Eight strictly correlated electrons in an exponential cloud with a dome-shaped core

In continuous three-dimensional space, eight electrons have a density ρ that is the sum of a part ∝ (1 − r²/4) for r < 2, holding 3, and a part ∝ exp(−2r/3), holding 5. Pairs at distance d repel with w = 1/d. V is the least mean repulsion of any plan, a joint distribution of the 8 positions with density ρ.

Bounds on V are rounded outwards (lower ones down, upper ones up), and percentages come from the printed numbers unless stated otherwise.

A first bound uses only ∫r²ρ = 3·(12/7) + 5·27 = 981/7. As Σ_{i<j} d² = 8Σ|r_i|² − |Σr_i|², the mean d² of the 28 pairs is at most (2/7)·(981/7) ≈ 40.0, and since w is falling and convex in d², V is at least 28 times w at that d²: V ≥ 4.42.

Upper bounds. The mean number N(r) within r is 1, 2, … at r = 1.02, 1.35, 1.65, 2.30, 3.43, 4.66, 6.42. Cut ρ into 1600 thin shells of equal weight, deal them into 200 equally likely configurations, optimize each one's angles and rotate it at random. Placing electrons at N(r) = t, 1 + t, 2 + t, … for 0 < t < 1 gives V ≤ 7.0310, the zigzag t, 2 − t, 2 + t, 4 − t, 4 + t, … gives 6.9860, and annealing the deal gives 6.9799 (3 s).

Lower bounds. Suppose w ≥ g = u(r) + u(r′) + Σ_{l≤L} K_l(r, r′) P_l(cos θ) at all radii and mutual angles θ, where each kernel K_l is positive semidefinite. Summed over all pairs and self-pairs, its term is a sum of squared multipole moments, which average at least those of ρ (zero for l > 0). So V ≥ 7∫ρu + ½∬ρρK₀ − ½Σ∫ρK_l(r, r). A semidefinite program finds g in 18 radial splines, and interval arithmetic checks it everywhere, lowering it slightly where needed. Gaps to the best plan are relative to its repulsion:
L | unknowns | V ≥ | gap | time | g at r = r′ = 2.3
0 | 171 | 5.6845 | 19% | 5 s | 0.217
1 | 342 | 6.8934 | 1.2% | 6 s | 0.302 + 0.110 cos θ
2 | 513 | 6.9693 | 0.15% | 9 s | 0.325 + 0.143 cos θ + 0.036 P₂
3 | 684 | no gain | 0.15% | 11 s | 0.324 + 0.142 cos θ + 0.035 P₂
4 | 855 | no gain | 0.15% | 16 s | 0.324 + 0.143 cos θ + 0.036 P₂
Terms of g under 0.0005 in size are left out.

So 6.9693 ≤ V ≤ 6.9799. What follows is uncertified. In the best plan, multipole fluctuations account for 12% of the unrounded gap (l = 1) and 11% (l = 2). The rest is any other l, w − g on the plan's pairs, and discretization.

The bound's derivative approximates the Kantorovich potential v = δV/δρ; a trap −v would balance the repulsion. The last three columns are averages over the best plan, for an electron at r and for the count within r:
r | N(r) | ρ | v − v(9.9) | r² × outward force | distance to nearest neighbour | count's variance
0.57 | 0.20 | 0.25 | 2.39 | 0.15 | 1.8 | 0.16
0.84 | 0.59 | 0.22 | 2.25 | 0.41 | 1.8 | 0.24
1.1 | 1.21 | 0.18 | 2.10 | 0.75 | 1.8 | 0.19
1.4 | 2.16 | 0.14 | 1.91 | 1.21 | 1.9 | 0.43
1.6 | 2.83 | 0.10 | 1.79 | 1.53 | 2.0 | 0.32
1.9 | 3.62 | 0.038 | 1.61 | 2.02 | 2.1 | 0.52
2.7 | 4.35 | 0.0097 | 1.22 | 3.11 | 2.6 | 0.48
3.6 | 5.15 | 0.0053 | 0.895 | 3.99 | 3.4 | 0.24
4.5 | 5.88 | 0.0029 | 0.656 | 4.62 | 4.2 | 0.24
5.7 | 6.66 | 0.0013 | 0.426 | 5.20 | 5.2 | 0.27
7.6 | 7.40 | 0.00037 | 0.184 | 5.76 | 7.0 | 0.31
9.9 | 7.80 | 8.0×10⁻⁵ | 0 | 6.13 | 9.0 | 0.16

How closely the rounded series for g follow w at r = r′ = 2.3 (rounded and not yet lowered, they can slightly exceed it):
θ | w | L = 1 | L = 2 | L = 4
15° | 1.665 | 0.408 | 0.496 | 0.495
30° | 0.840 | 0.397 | 0.471 | 0.470
45° | 0.568 | 0.380 | 0.435 | 0.434
60° | 0.435 | 0.357 | 0.392 | 0.391
75° | 0.357 | 0.330 | 0.348 | 0.347
90° | 0.307 | 0.302 | 0.307 | 0.306
105° | 0.274 | 0.274 | 0.274 | 0.273
120° | 0.251 | 0.247 | 0.249 | 0.248
150° | 0.225 | 0.207 | 0.224 | 0.223
180° | 0.217 | 0.192 | 0.218 | 0.217

Each program's dual is a relaxed pair distribution. In any plan 8 + 2⟨Σ_{i<j} P_l(cos θ)⟩ is a mean square, but these distributions need to keep it nonnegative only for l ≤ L:
l | L = 1 | L = 2 | L = 4 | plan
1 | 0.1 | 0.1 | 0.1 | 0.03
2 | −14 | 1.7 | 1.7 | 1.5
3 | 16 | 0.4 | 1.0 | 0.2
4 | 20 | 20 | 19 | 20
5 | −0.1 | −1.8 | −1.4 | 0.3
6 | 4 | 17 | 16 | 16

Some of the plan's configurations, as radii and angles from the outermost, with their repulsion before rounding:
10 at 0°, 6.5 at 153°, 2.7 at 106°, 2.7 at 105°, 2.0 at 86°, 1.9 at 84°, 1.4 at 19°, 0.45 at 170°: repulsion 6.92
9.8 at 0°, 4.6 at 126°, 4.3 at 122°, 2.8 at 105°, 1.8 at 81°, 1.4 at 57°, 1.4 at 51°, 0.66 at 178°: repulsion 6.97
7.9 at 0°, 4.7 at 122°, 4.5 at 121°, 3.2 at 106°, 1.7 at 77°, 1.3 at 58°, 1.3 at 57°, 0.79 at 179°: repulsion 7.01
7.0 at 0°, 6.1 at 130°, 3.6 at 108°, 3.4 at 107°, 1.6 at 74°, 1.6 at 72°, 1.0 at 48°, 0.89 at 179°: repulsion 7.01
6.2 at 0°, 6.0 at 125°, 4.0 at 110°, 3.5 at 105°, 1.6 at 75°, 1.4 at 70°, 1.0 at 54°, 0.98 at 179°: repulsion 7.03